Two unequal rooms joined by two doors

The hard box 0 < x < 9, 0 < y < 10 has a thin hard wall at x = 6, open for 0 < y < 7 and 8 < y < 9. Bound the lowest levels of the continuum −∇².

Bounds, including those on the lowest level's shift, are rounded outwards (lower ones down, upper ones up). Gaps, percentages and the shift come from the printed numbers.

Without the wall, the first levels are 181π²/8100 = 0.2205 and 106π²/2025 = 0.5166. With the doors shut, the first is 17π²/450 = 0.37285. At energy E, the mode sin qy with q = mπ/10 has κ = √(q² − E), and with unit value at the wall and zero at both ends, its slope drops there by D = κ(coth 6κ + coth 3κ).

Weinstein's method lowers the levels by relaxing ψ = 0 on the wall to the single condition ∫gψ dy = 0. Take g = 12 on (7, 7.25), 4 on (7.25, 7.75), 5 on (7.75, 8) and 3 on (9, 9.25), so that G = ∫g sin qy dy = [12 cos(7q) − 8 cos(29q/4) + cos(31q/4) − 5 cos(8q) + 3 cos(9q) − 3 cos(37q/4)]/q. At E = 0.256:

m | κ | D | G | G²/D ≤
1 | 0.396616i | −0.25686 | 4.7453 | −87.66
2 | 0.3725 | 0.8429 | −6.512 | 50.31
3 | 0.7952 | 1.604 | 4.336 | 11.73
4 | 1.1503 | 2.303 | 0.126 | 0.01
5 | 1.4871 | 2.975 | −3.813 | 4.89
6 | 1.816 | 3.632 | 4.388 | 5.31
7 | 2.140 | 4.280 | −1.766 | 0.73
8 | 2.462 | 4.924 | −1.989 | 0.81
9 | 2.782 | 5.564 | 4.249 | 3.25
10 | 3.1006 | 6.201 | −3.665 | 2.17

The later terms add at most 6.12, for a total of at most −2.33. A negative total means that the constraint removes the one level below E, so λ₁ ≥ 0.256. From above, let ψ solve −∇²ψ = Eψ in each room. Across the doors it is piecewise linear, with 0 at the ends and 6 at 3.5, 3 at 6.5 and 1 at 8.5. Its transform is F = [19/7 sin(7q/2) + 5 sin(13q/2) − 6 sin(7q) − 2 sin(8q) + 4 sin(17q/2) − 2 sin(9q)]/q². At E = 0.263:

m | κ | D | F | F²D ≤
1 | 0.40534i | −0.3219 | 20.687 | −137.7
2 | 0.3630 | 0.8282 | 9.369 | 72.7
3 | 0.7907 | 1.595 | −2.961 | 14.0
4 | 1.1472 | 2.297 | −1.317 | 4.0
5 | 1.485 | 2.970 | 0.557 | 1.0
6 | 1.814 | 3.628 | −1.335 | 6.5
7 | 2.1385 | 4.277 | 1.121 | 5.4
8 | 2.4604 | 4.921 | 0.948 | 4.5
9 | 2.7805 | 5.561 | −1.421 | 11.3
10 | 3.0995 | 6.199 | 0.637 | 2.6

The later terms add at most 14.2, for a total of at most −1.5. This has the sign of ∫|∇ψ|² − Eψ², so λ₁ ≤ 0.263. With several functions of each kind the sums become matrices, whose negative eigenvalues count the levels. The first row below starts afresh, with a constant g on each piece of wall and a single hat function in each door, and later rows subdivide these, most finely near the wall's tips.

functions g, ψ | λ₁ | λ₂ | λ₃ | λ₄ | λ₁'s gap/shift | time
2, 2 | 0.254 to 0.274 | 0.555 to 0.569 | 0.667 to 0.723 | 0.95 to 1.16 | 17% | 80 ms
7, 6 | 0.2568 to 0.2615 | 0.555 to 0.568 | 0.671 to 0.689 | 0.96 to 1.12 | 4.1% | 0.1 s
14, 14 | 0.25741 to 0.25820 | 0.5560 to 0.5574 | 0.6734 to 0.6758 | 0.962 to 0.974 | 0.69% | 0.2 s
31, 32 | 0.257601 to 0.257687 | 0.5560 to 0.5563 | 0.6739 to 0.6742 | 0.9629 to 0.9644 | 0.075% | 0.3 s

The shift of λ₁ from the shut room is 0.1151 to 0.1153, and the table divides by the first. That is 76% of what removing the wall would give, with 80% of it open.